Uncertainty principles compared for a quadratic-plus-quartic potential on the half-line

(a) A particle on the half-line x > 0, with ψ(0) = 0, has H = −d²/dx² + V with V = 4x⁴ + 9x² (ħ²/2m = 1). E₀ is its lowest energy. Find which inequalities for the kinetic energy T bound E₀, and how well.
(b) As in (a), with V = 9x⁴ + 9x².

Bounds are rounded outwards (lower ones down, upper ones up). Gaps and percentages come from the rounded numbers as printed.

(a) Writing ψ = xf(x) makes f a radial function in 3 dimensions, with ∇²f = f″ + 2f′/x and weight x².

The radial field x^q has divergence (q + 2)x^(q − 1), so Cauchy–Schwarz gives 4T⟨x^(2q)⟩ ≥ (q + 2)²⟨x^(q − 1)⟩². The power means ⟨x^k⟩^(1/k) grow with k.

Hardy, q = −1. T ≥ (1/4)⟨1/x²⟩, so H ≥ U = 4x⁴ + 9x² + 1/(4x²), and
  x²(U − 3) = 4x⁶ + 9x⁴ − 3x² + 1/4 = 9(x² − 1/6)² + 4x⁶ ≥ 0
gives E₀ ≥ 3.

Coulomb, q = 0. With s = 1/⟨1/x⟩, T ≥ 1/s², while ⟨x⁴⟩ ≥ s⁴ and ⟨x²⟩ ≥ s². So ⟨H⟩ ≥ F = 4s⁴ + 9s² + 1/s², and
  s²(F − 51/8) = 4s⁶ + 9s⁴ − 51s²/8 + 1 = 4s²(s² − 1/4)² + 11(s² − 53/176)² + 7/2816 ≥ 0
gives E₀ ≥ 51/8 = 6.375.

Heisenberg, q = 1. With s = √⟨x²⟩, T ≥ 9/(4s²), while ⟨x⁴⟩ ≥ s⁴ and ⟨x²⟩ = s². So ⟨H⟩ ≥ F = 4s⁴ + 9s² + 9/(4s²), and
  s²(F − 59/6) = 4s⁶ + 9s⁴ − 59s²/6 + 9/4 = (s² − 5/12)²(4s² + 215/24) + (27/8)(s² − 49/108)² ≥ 0
gives E₀ ≥ 59/6 > 9.833.

Upper bound. The mean energy of any trial state is at least E₀. The state f = e^(−ax²/2) has ⟨xⁿ⁺²⟩/⟨xⁿ⟩ = (n + 3)/(2a), and kinetic energy 3a/2. So ⟨H⟩ = 3a/2 + 15/a² + 27/(2a), which has a minimum near a = 3.78, and a = 11/3 gives E₀ ≤ 11/2 + 135/121 + 81/22 = 1246/121 < 10.298.

A more flexible state does better. Take f = (1 + x²/2)φ with φ = e^(−9x²/4), so that f′/φ = −9x³/4 − 7x/2. Averaging over the normalized φ², ⟨xⁿ⁺²⟩/⟨xⁿ⟩ = (n + 3)/9, so ⟨x²⟩ = 1/3, ⟨x⁴⟩ = 5/27, ⟨x⁶⟩ = 35/243 and ⟨x⁸⟩ = 35/243. Then
  norm = ⟨x⁴/4 + x² + 1⟩ = 5/108 + 1/3 + 1 = 149/108
  kinetic = ⟨81x⁶/16 + 63x⁴/4 + 49x²/4⟩ = 35/48 + 35/12 + 49/12 = 371/48
  potential = ⟨x⁸ + 25x⁶/4 + 13x⁴ + 9x²⟩ = 35/243 + 875/972 + 65/27 + 3 = 6271/972
and E₀ ≤ (371/48 + 6271/972)/(149/108) = 55135/5364 < 10.279.

So 9.833 ≤ E₀ ≤ 10.279, a gap of 4.3% of the zero-point energy. Numerically (uncertified) E₀ ≈ 10.2745. On the same scale the lower bounds 3.000, 6.375 and 9.833 miss it by 71%, 38% and 4.3%, and the upper bounds 10.298 and 10.279 by 0.23% and 0.044%.

(b) Hardy, q = −1. T ≥ (1/4)⟨1/x²⟩, so H ≥ U = 9x⁴ + 9x² + 1/(4x²), and
  x²(U − 16/5) = 9x⁶ + 9x⁴ − 16x²/5 + 1/4 = 9x²(x² − 1/6)² + 12(x² − 23/160)² + 13/6400 ≥ 0
gives E₀ ≥ 16/5 = 3.2.

Coulomb, q = 0. With s = 1/⟨1/x⟩, T ≥ 1/s², while ⟨x⁴⟩ ≥ s⁴ and ⟨x²⟩ ≥ s². So ⟨H⟩ ≥ F = 9s⁴ + 9s² + 1/s², and
  s²(F − 27/4) = 9s⁶ + 9s⁴ − 27s²/4 + 1 = 9s²(s² − 1/4)² + (27/2)(s² − 13/48)² + 5/512 ≥ 0
gives E₀ ≥ 27/4 = 6.75.

Heisenberg, q = 1. With s = √⟨x²⟩, T ≥ 9/(4s²), while ⟨x⁴⟩ ≥ s⁴ and ⟨x²⟩ = s². So ⟨H⟩ ≥ F = 9s⁴ + 9s² + 9/(4s²), and
  s²(F − 53/5) = 9s⁶ + 9s⁴ − 53s²/5 + 9/4 = 9s²(s² − 1/3)² + 15(s² − 29/75)² + 11/1500 ≥ 0
gives E₀ ≥ 53/5 = 10.6.

Upper bound. The state f = e^(−ax²/2) has ⟨xⁿ⁺²⟩/⟨xⁿ⟩ = (n + 3)/(2a), and kinetic energy 3a/2. So ⟨H⟩ = 3a/2 + 135/(4a²) + 27/(2a), which has a minimum near a = 4.39, and a = 9/2 gives E₀ ≤ 27/4 + 5/3 + 3 = 137/12 < 11.4167.

A more flexible state does better. Take f = (1 + 4x²/3)φ with φ = e^(−3x²), so that f′/φ = −8x³ − 10x/3. Averaging over the normalized φ², ⟨xⁿ⁺²⟩/⟨xⁿ⟩ = (n + 3)/12, so ⟨x²⟩ = 1/4, ⟨x⁴⟩ = 5/48, ⟨x⁶⟩ = 35/576 and ⟨x⁸⟩ = 35/768. Then
  norm = ⟨16x⁴/9 + 8x²/3 + 1⟩ = 5/27 + 2/3 + 1 = 50/27
  kinetic = ⟨64x⁶ + 160x⁴/3 + 100x²/9⟩ = 35/9 + 50/9 + 25/9 = 110/9
  potential = ⟨16x⁸ + 40x⁶ + 33x⁴ + 9x²⟩ = 35/48 + 175/72 + 55/16 + 9/4 = 637/72
and E₀ ≤ (110/9 + 637/72)/(50/27) = 4551/400 = 11.3775.

So 10.6000 ≤ E₀ ≤ 11.3775, a gap of 6.8% of the zero-point energy. Numerically (uncertified) E₀ ≈ 11.37304. On the same scale the lower bounds 3.2000, 6.7500 and 10.6000 miss it by 72%, 41% and 6.8%, and the upper bounds 11.4167 and 11.3775 by 0.38% and 0.039%.